A moment bootstrap for the spinless t–V model on the chain of linked triangles at n = 4/9

Spinless fermions move on an infinite one-dimensional lattice with sites A, B and C in each cell. Each cell's bonds, with the far end's cell offset in brackets, are of three types:
  α (in triangles): A–B, B–C
  β (in triangles): A–C
  γ (links): C–A(1)
Coordination numbers are 3 for A and C, and 2 for B.

  H = Σ_bonds [−t T_ij + V n_i n_j],

with T_ij = c†_i c_j + h.c. and n_i = c†_i c_i. Here t = 1 and V = −0.5. There are n = 4/9 fermions per site, or 4/3 per cell, and e is the ground-state energy per site. Which families of operators raise the lower bound on e most?

Bounds on e are rounded outwards (lower ones down, upper ones up). Gaps and percentages come from the rounded bounds.

For any operators O_a, the matrix ⟨O_a† O_b⟩ is positive semidefinite. The expectation values (moments) of a ground state averaged over the symmetries of H obey this. So the least energy of all symmetric moments that do, and that have the given density, is a lower bound, which a sum of squares certifies. Sites are named by position, so B1 is site B of cell 1. The equations of motion
  [c(A1), H] = −[c(C0) + c(B1) + c(C1)] − 0.5 [n(C0) + n(B1) + n(C1)] c(A1),
  [c(B0), H] = −[c(A0) + c(C0)] − 0.5 [n(A0) + n(C0)] c(B0)
suggest which O to try.

Positive density matrices on single bonds, kept throughout, give e ≥ −1.21100. At that optimum the amplitudes g = ⟨c†_i c_j⟩ around site A have Σg² = 0.4083² + 2 × 0.5000² ≈ 0.667, above Pauli's limit ⟨n⟩(1 − ⟨n⟩) = 0.500 × 0.500 ≈ 0.250. Operators are taken from windows: those of radius 0 to 8, counted in bonds, around the site B0 hold 1, 3, 5, 9, …, 21 and 23 sites. Taking as O every c_i and c†_i in the largest window gives −0.82815. With windows of radius 0, 1, 2, 3, 5 and 8 this bound is −1.21100, −0.96881, −0.85896, −0.83511, −0.82931 and −0.82815.

Upper bounds come from trial states. Uncorrelated sites, filled at random, have energy −32/243. A Hartree–Fock state with about equal densities on equivalent sites gives e ≤ −0.79178. Matrix-product states of bond dimension 16 and 40 give e ≤ −0.79379 and −0.79385. A gap is the distance from a lower bound to −0.79385, relative to the energy −32/243 + 0.79385 ≈ 0.66216 gained over the uncorrelated sites.

Each round now tries every remaining family and keeps the best. One-site operators fill the window of radius 7, and the others that of radius 6, which has 21 bonds. Here a pair i, j is a bond; a triple i, j, k is any three connected sites; l is two bonds from i; ñ_i = n_i − ½. Adjoints are included. The 6-site ρ is the density matrix of the sites A0 B0 C0 A1 B1 C1. A ground state also has ⟨[H, O]⟩ = 0, which is tried for number-conserving O of low degree whose equation needs no new moments. Trials above a size limit were skipped. Each entry is the rise of the rounded lower bound, in percent of the distance 0.03430 from −0.82815 to the upper bound, and 0 stands for anything under 0.05.
family | new moments at first | round 1 | round 2 | round 3
{n_i, c†_i c_j} | 185 | 70.6 | 0.1 | 0
c_i c_j | 46 | 0 | 0 | 0
ñ_i c_j | 288 | 89.2 | kept | kept
ñ_i ñ_j | 44 | 0 | 0 | 0
ñ_i ñ_j c_k | 749 | 20.6 | 3.8 | not tried
c†_i c_l | 86 | 0 | 0 | 0
c_i c_l | 46 | 0 | 0 | 0
ñ_i c_l | 281 | 0 | 4.1 | kept
6-site ρ | 250 | 81.1 | 2.5 | 1.0
⟨[H, O]⟩ = 0 | 0 | no equations | 0.2 | 0.1
Once ñ_i c_j is in, the gain from ñ_i c_l grows from 0% to 4.1%. Most of what 6-site ρ offered in round 1 is also supplied by ñ_i c_j. Most of what {n_i, c†_i c_j} offered in round 1 is also supplied by ñ_i c_j.

In the ladder each row adds to those above it. The last columns are some uncertified means at one optimum. Sums and limits use their unrounded values.
added | moments | largest matrix | seconds for this solve alone | lower bound | gap | T_ij on α | T_ij on β | n_i n_j on β | T_ij on γ | n_i n_j on γ | Σg² | Pauli's limit
bonds only | 8 | 2 | <0.1 | −1.21100 | 63% | 0.817 | 1.000 | 0.000 | 1.000 | 0.000 | 0.667 | 0.250
c_i | 47 | 23 | <0.1 | −0.82815 | 5.2% | 0.608 | 0.329 | 0.333 | 0.561 | 0.218 | 0.198 | 0.250
ñ_i c_j | 335 | 65 | 0.2 | −0.79755 | 0.56% | 0.586 | 0.360 | 0.230 | 0.557 | 0.197 | 0.196 | 0.250
ñ_i c_l | 847 | 105 | 1 | −0.79615 | 0.35% | 0.588 | 0.358 | 0.229 | 0.558 | 0.193 | 0.196 | 0.250
6-site ρ | 1018 | 105 | 2 | −0.79582 | 0.30% | 0.590 | 0.355 | 0.229 | 0.559 | 0.192 | 0.197 | 0.250

From the bound −0.79582 after round 3, leaving out c_i costs 0.00884; ñ_i c_j costs 0.00292; ñ_i c_l costs 0.00086; 6-site ρ costs 0.00033.

Result: −0.79582 ≤ e ≤ −0.79385, a gap of 0.30%.